Effective mass along ∇z from the ground state's density, in a hexagonal lattice with space group P3

In the infinite continuum, H = −∇² + (∇²√ρ)/√ρ has ground state √ρ, where

ρ = 1 + 0.2 C₁ − 0.15 C₂ + 0.1 C₃
C₁ = cos z
C₂ = sin(x + z) − sin(y − z) − sin(x − y − z)
C₃ = sin(2x − y) − sin(x − 2y) − sin(x + y)

The coordinates are the phases of the reciprocal basis vectors, in which ∇² = ∂x² + ∂x∂y + ∂y² + 0.5∂z². For small k along ∇z the lowest band is φ|k|². Bound φ = m/m*, which is also a mean-field condensate's superfluid fraction at this density.

Bounds are rounded outwards (lower ones down, upper ones up). Percentages come from the printed numbers.

For periodic u, the state √ρ exp(iκ(z + u)) has energy κ²J, where J = ⟨ρ|∇(z + u)|²⟩ is a mean over the cell. The best u is exact to order κ², so φ = min J/0.5. Subdividing the cell proves 0.36 ≤ ρ ≤ 1.64, so φ ≥ 0.36. By Cauchy–Schwarz, any conserved current also gives a lower bound. A uniform one gives φ ≥ 1/⟨1/ρ⟩ ≥ 0.92, and straight streamlines (Leggett) the mean of each line's harmonic mean, φ ≥ 0.94. At fixed z, ρ averages to 1 + 0.2 cos z, so the best u(z) gives the harmonic mean of that, φ ≤ 0.980.

Any u has a residual r = ∇·ρ∇(z + u), and correcting it would lower J by exactly ⟨r (−∇·ρ∇)⁻¹ r⟩. Replacing ρ there by its extremes puts the minimum between J − R/0.36 and J − R/1.64, where R = ⟨r (−∇²)⁻¹ r⟩. These eleven waves are needed, with −∇²f = tf:

wave | t | mean square
f₁ = sin z | 0.5 | 1/2
f₂ = cos(x + z) + cos(y − z) + cos(x − y − z) | 1.5 | 3/2
f₃ = cos x + cos y + cos(x − y) | 1 | 3/2
f₄ = sin 2z | 2 | 1/2
f₅ = cos(x + 2z) + cos(y − 2z) + cos(x − y − 2z) | 3 | 3/2
f₆ = sin(x − 2z) − sin(y + 2z) − sin(x − y + 2z) | 3 | 3/2
f₇ = cos(2x − y + z) + cos(x − 2y − z) + cos(x + y − z) | 3.5 | 3/2
f₈ = cos(2x − y − z) + cos(x − 2y + z) + cos(x + y + z) | 3.5 | 3/2
f₉ = sin(2x + 2z) − sin(2y − 2z) − sin(2x − 2y − 2z) | 6 | 3/2
f₁₀ = sin(3x − y + z) − sin(2x − 3y − z) − sin(x + 2y − z) | 7.5 | 3/2
f₁₁ = sin(3x − 2y − z) − sin(2x + y + z) − sin(x − 3y + z) | 7.5 | 3/2

∇z·∇C₁ = −0.5 f₁, ∇z·∇C₂ = 0.5 f₂ and ∇z·∇C₃ = 0. So u = 0 has r = −0.1 f₁ − 0.075 f₂ and R = 0.1²×(1/2)/0.5 + 0.075²×(3/2)/1.5 ≈ 0.01563, giving 0.913 ≤ φ ≤ 0.981, which gains nothing from below. Next vary u in f₁ and f₂.

−∇·(C₁∇f₁) = (1/2) f₄
−∇·(C₂∇f₁) = −(1/2) f₅
−∇·(C₃∇f₁) = −(1/4) f₇ + (1/4) f₈
−∇·(C₁∇f₂) = (1/2) f₃ + f₅
−∇·(C₂∇f₂) = −(3/2) f₆ + (3/2) f₉
−∇·(C₃∇f₂) = (3/2) f₁₀ + (3/2) f₁₁

With coefficients c₁ and c₂, J = 0.5 + 0.1 c₁ + 0.225 c₂ + 0.25 c₁² + 2.25 c₂². Near its minimum, u = −0.2 f₁ − 0.05 f₂ has J ≈ 0.48438 and
r = 0.005 f₃ + 0.02 f₄ + 0.025 f₅ + 0.01125 f₆ − 0.005 f₇ + 0.005 f₈ − 0.01125 f₉ + 0.0075 f₁₀ + 0.0075 f₁₁.
Then R ≈ 0.000589 (its largest parts being 53% from f₅, 17% from f₄ and 11% from f₆), so 0.9654 ≤ φ ≤ 0.9681. The best u has the symmetry of ∇z·∇ρ, and all such waves up to a cutoff give:

symmetrized waves in u | J/0.5 ≤ | φ ≥ | φ ≤ | width/(1 − φ) | time
8 with t ≤ 1.5 | 0.9687 | 0.9655 | 0.9680 | 7.7% | 4 ms
20 with t ≤ 3.5 | 0.96764 | 0.96715 | 0.96754 | 1.2% | 1 ms
56 with t ≤ 7.5 | 0.967463 | 0.967398 | 0.967449 | 0.16% | 6 ms
128 with t ≤ 13.5 | 0.9674387 | 0.9674315 | 0.9674372 | 0.018% | 6 ms
292 with t ≤ 25 | 0.96743571 | 0.96743547 | 0.96743566 | 0.00058% | 15 ms

So 1.03366047 ≤ m*/m ≤ 1.03366068. Second order in ρ − 1 gives 1 − 0.01563/0.5, which is provably too high, by about 4.0% of 1 − φ. Along ∇x, φ lies in [0.9803, 0.9805], so that direction is lighter.

Changing the modulation gives:

ρ | second order | certified φ
1 + 0.1 C₁ − 0.075 C₂ + 0.05 C₃ | 0.9922 | [0.9921, 0.9922]
1 − 0.15 C₂ + 0.1 C₃ | 0.9888 | [0.9885, 0.9886]
1 + 0.2 C₁ + 0.1 C₃ | 0.9800 | [0.9797, 0.9798]
1 + 0.2 C₁ − 0.15 C₂ | 0.9688 | [0.9675, 0.9676]